Vibrational levels v = 0 to 6 of ³⁷Cl¹⁶O⁺

The ³Σ⁻ state of ³⁷Cl¹⁶O⁺, not rotating and with electron spin ignored, is modelled in cm⁻¹ on the whole line by

H = −6.04 d²/dx² + V, V = 48280y² − 1000y³ + 4200y⁴ − 1000y⁵, y = 1 − e⁻ˣ < 1.

Here x = 2(r − 1.481) for a bond length r in Å, and the reduced mass 11.164 u gives the kinetic coefficient K = 6.04. V was fitted to B3LYP/def2-TZVPP energies from 1.30 to 1.79 Å (rms error 4 cm⁻¹ about its unrounded minimum) and made to keep a single well outside that range; the rounded numbers define H.

Enclose the eigenvalues E₀ < … < E₆. Could a single Morse curve have these 7 levels? All claims are about this model, not about experiment.

Bounds, including derived ones and any figure marked "at least", are rounded outwards (lower ones down, upper ones up). Unless stated otherwise, widths and differences come from the printed numbers.

A lower bound on E₆ from a trial function needs one on E₇ first. The Morse curve M = 48800(y − 0.0008)² − 22 lies under V, since V − M ≈ 21.97 + 78.08y − 520y² − 1000y³ + 4200y⁴ − 1000y⁵ is never negative for y ≤ 1 (Sturm's theorem). Its levels, 1084.953(v + ½) − 6.04(v + ½)² − 22, are lower bounds by the min–max principle: E₀ ≥ 518.9, E₁ ≥ 1591.8, E₂ ≥ 2652.6, E₃ ≥ 3701.3, E₄ ≥ 4737.9, E₅ ≥ 5762.5, E₆ ≥ 6775.0 and E₇ ≥ 7775.3.

As trial functions take φ_v = exp(−(89.31 − v)x − 89.9e⁻ˣ) L_v^(178.62 − 2v)(179.8e⁻ˣ), with L a Laguerre polynomial. They are the eigenfunctions of a Morse curve close to 48815(y − 0.001)², and their mean energies ε and variances σ² are rational. Kato's inequalities, ε − σ²/(β − ε) ≤ E_v ≤ ε + σ²/(ε − α) for E_(v−1) ≤ α < ε < β ≤ E_(v+1), pass each level's best bound so far to its neighbour. Going down, the first step is 6788.6835 − 270.69/(7775.3 − 6788.6835) for E₆. Going up from E₀ ≤ 538.895, the first step is 1607.9844 + 92.45/1069.0894 for E₁.

v | ε | σ² | lower | upper
0 | 538.8950 | 45.07 | 538.852 | 538.895
1 | 1607.9844 | 92.45 | 1607.897 | 1608.071
2 | 2666.1334 | 108.53 | 2666.029 | 2666.236
3 | 3713.3092 | 108.67 | 3713.204 | 3713.414
4 | 4749.4802 | 115.67 | 4749.367 | 4749.592
5 | 5774.6151 | 158.42 | 5774.458 | 5774.770
6 | 6788.6835 | 270.69 | 6788.409 | 6788.951

Lehmann's method uses all functions at once: if (H − λ)(H − 7775.3) is negative on a j-dimensional space, at least j levels lie between λ and 7775.3, and as at most 7 lie below that, E_(7−j) > λ. Take exp(−(83.31 + k)x − 89.9e⁻ˣ) for k = 0, …, N − 1, which span φ₀ to φ₆ at N = 7. With Ritz values from above, the widths for some of the levels, in parts per million of the fundamental (1069 cm⁻¹), are as follows. The first row is the table above, and the others are taken before rounding. Only the first row's time includes optimizing the exponents.

functions | E₀ | E₁ | E₃ | E₄ | E₅ | E₆ | time
one each | 40 | 160 | 200 | 210 | 290 | 510 | 600 ms
N = 7 | 0.0013 | 0.061 | 7.3 | 21 | 59 | 230 | 8 ms
N = 11 | <0.001 | <0.001 | <0.001 | 0.0012 | 0.011 | 1.4 | 10 ms
N = 15 | <0.001 | <0.001 | <0.001 | <0.001 | <0.001 | <0.001 | 20 ms

Combining the same 7 functions divides the width by 31000 for E₀, and by 2.2 for E₆. For v = 2, 3 and 4, ε is provably below E_v (by up to 0.0064), so the mean alone would have been a false upper bound. The best of these enclosures for ³⁷Cl¹⁶O⁺, rounded outwards, are:

v | E_v | E_v − 2E_(v−1) + E_(v−2)
0 | [538.8598, 538.8599] | –
1 | [1607.9695, 1607.9696] | –
2 | [2666.1336, 2666.1337] | [−10.9458, −10.9454]
3 | [3713.3156, 3713.3157] | [−10.9823, −10.9819]
4 | [4749.4803, 4749.4804] | [−11.0175, −11.0171]
5 | [5774.5934, 5774.5935] | [−11.0518, −11.0514]
6 | [6788.6217, 6788.6218] | [−11.0850, −11.0846]

A Morse spectrum has equal second differences, so these levels are not one. Extrapolating it from the lowest three gives 15E₂ − 24E₁ + 10E₀ for v = 6. That lies in [6789.3316, 6789.3365], and is too high by at least 0.70 cm⁻¹.

Gaps and ratios use the printed bounds unless stated. Intermediate decimals and uncertified values are each rounded from full precision.